A four-state model of the π population of O4 in acrolein, bounded by hand

Acrolein, C₃H₄O, is the planar all-trans zigzag CH₂–CH–CH–O, numbered 1 to 4 in that order. Its chain bonds lie in the yz plane at ±30° to +y, with the even atoms towards +z, and all its angles are 120°. It has C1–C2 = 1.34, C2–C3 = 1.48, C3–O4 = 1.22 and C–H = 1.09 Å. Take the Coulomb Hamiltonian Ĥ of 4 π electrons (26 more are frozen) in 4 orbitals: π₁² π₂² of Hartree–Fock (RHF) in cc-pVDZ, and the 2 virtual π combinations closest to the STO-3G space. A is the π population of O4, the number of electrons in its atomic orbital. Atomic orbitals are the valence STO-3G functions, projected on the active orbitals and Löwdin-orthogonalized.

Keep only the RHF determinant Φ and the normalized parts π₂² → π₃² of ĤΦ, π₁ → π₃ of AΦ and π₁² → π₃² of ĤΦ. In that order, rounding defines a finite model. With rows separated by semicolons, the energy above Φ's, in 0.01 Eh, is
H = [0, 8, 0, 9; 8, 70, −6, 8; 0, −6, 52, −5; 9, 8, −5, 97],
and A = 1.3171 + 0.01B, with
B = [0, 0, 48, 0; 0, 15, 0, 0; 48, 0, −28, 48; 0, 0, 48, −56].
Enclose ⟨B⟩ in the lowest eigenvector ψ of H, whose eigenvalue is E₀. Bounds are rounded outwards.

The bounds on s² and 2sΔ, and the second proof's energy U, are rounded up before they are used. Widths and the percentage come from the printed numbers.

Without its first row and column, H has Gershgorin discs that start at 70 − 6 − 8 = 56, 52 − 6 − 5 = 41 and 97 − 8 − 5 = 84. By interlacing, its second eigenvalue is at least β = 41. The discs of B give −124 ≤ B ≤ 68. A trial vector with mean energy U and variance σ² is within an angle of ψ whose sine s obeys s² ≤ σ²/(σ² + (β − U)²). If B has mean b and variance Δ² in it, splitting ψ along and across it gives b − 2sΔ − s²(b + 124) ≤ ⟨B⟩ ≤ b + 2sΔ + s²(68 − b).

Φ itself has U = b = 0, σ² = 8² + 9² = 145 and Δ² = 48² = 2304. So s² ≤ 145/(145 + 41²) ≈ 0.0795, 2sΔ ≤ 27.1, and ⟨B⟩ lies in [−37, 33].

First-order perturbation theory gives (1, −8/70, 0/52, −9/97), and 20 times that rounds to v = (20, −2, 0, −2). Then v·v = 408, Hv = (−34, 4, 22, −30) and Bv = (0, −30, 864, 112), so U = −628/408 ≈ −1.53922, σ² = 2556/408 − U² ≈ 3.8955, b = −164/408 ≈ −0.402 and Δ² = 759940/408 − b² ≈ 1862. So s² ≤ 3.8955/(3.8955 + 42.539²) ≈ 0.00215, 2sΔ ≤ 4.01, and ⟨B⟩ lies in [−4.7, 3.8].

Correcting each entry but the first by its residual over H_ii − U gives (20, −2 − 0.9/71.5, −22/53.5, −2 + 33.1/98.5), and 5 times that rounds to v = (100, −10, −2, −8). Then v·v = 10168, Hv = (−152, 48, −4, 54) and Bv = (−96, −150, 4472, 352), so U = −16104/10168 ≈ −1.583792, σ² = 28340/10168 − U² ≈ 0.27878, b = −19860/10168 ≈ −1.953 and Δ² = 20154404/10168 − b² ≈ 1978. So s² ≤ 0.27878/(0.27878 + 42.584²) ≈ 0.000154, 2sΔ ≤ 1.11, and ⟨B⟩ lies in [−3.1, −0.8].

A second proof needs no gap. If H + λB − L is positive, its mean in ψ gives λ⟨B⟩ ≥ L − E₀ ≥ L − U, with U = −1.5837 from the last v. Each L is just under the lowest eigenvalue of H + λB, found numerically, at the best of 12 round λ of each sign. For λ = 0.01 and L = −1.6096 that matrix is [1.6096, 8, 0.48, 9; 8, 71.7596, −6, 8; 0.48, −6, 53.3296, −4.52; 9, 8, −4.52, 98.0496]. Eliminating from the last row up, exactly but shown rounded, leaves [0.78349, 7.26568, 0.89489; 7.26568, 71.10687, −5.63121; 0.89489, −5.63121, 53.12123], then [0.76841, 7.36054; 7.36054, 70.50992], and finally 0.76841 − 7.36054²/70.50992 ≈ 4×10⁻⁵. All pivots are positive, so ⟨B⟩ ≥ (−1.6096 + 1.5837)/0.01 = −2.59.

For λ = −0.01 and L = −1.5712 that matrix is [1.5712, 8, −0.48, 9; 8, 71.4212, −6, 8; −0.48, −6, 53.8512, −5.48; 9, 8, −5.48, 99.1312]. Eliminating from the last row up, exactly but shown rounded, leaves [0.7541, 7.27369, 0.01752; 7.27369, 70.77559, −5.55776; 0.01752, −5.55776, 53.54826], then [0.7541, 7.27551; 7.27551, 70.19875], and finally 0.7541 − 7.27551²/70.19875 ≈ 5×10⁻⁵. All pivots are positive, so ⟨B⟩ ≤ (−1.5712 + 1.5837)/(−0.01) = −1.25.

The second proof's interval is 1.7 times narrower than the first proof's best. Together they put ⟨B⟩ in [−2.59, −1.25], and this model's ⟨A⟩ in [1.2912, 1.3046]. Diagonalization (uncertified) gives E₀ = −1.5867, a second eigenvalue of 50.2 against β = 41, and ⟨B⟩ = −1.919, of whose size the width is 70%. With all ¹A′ states of these orbitals, ⟨A⟩ would be 1.242; the bounds cover neither the truncation nor the rounding.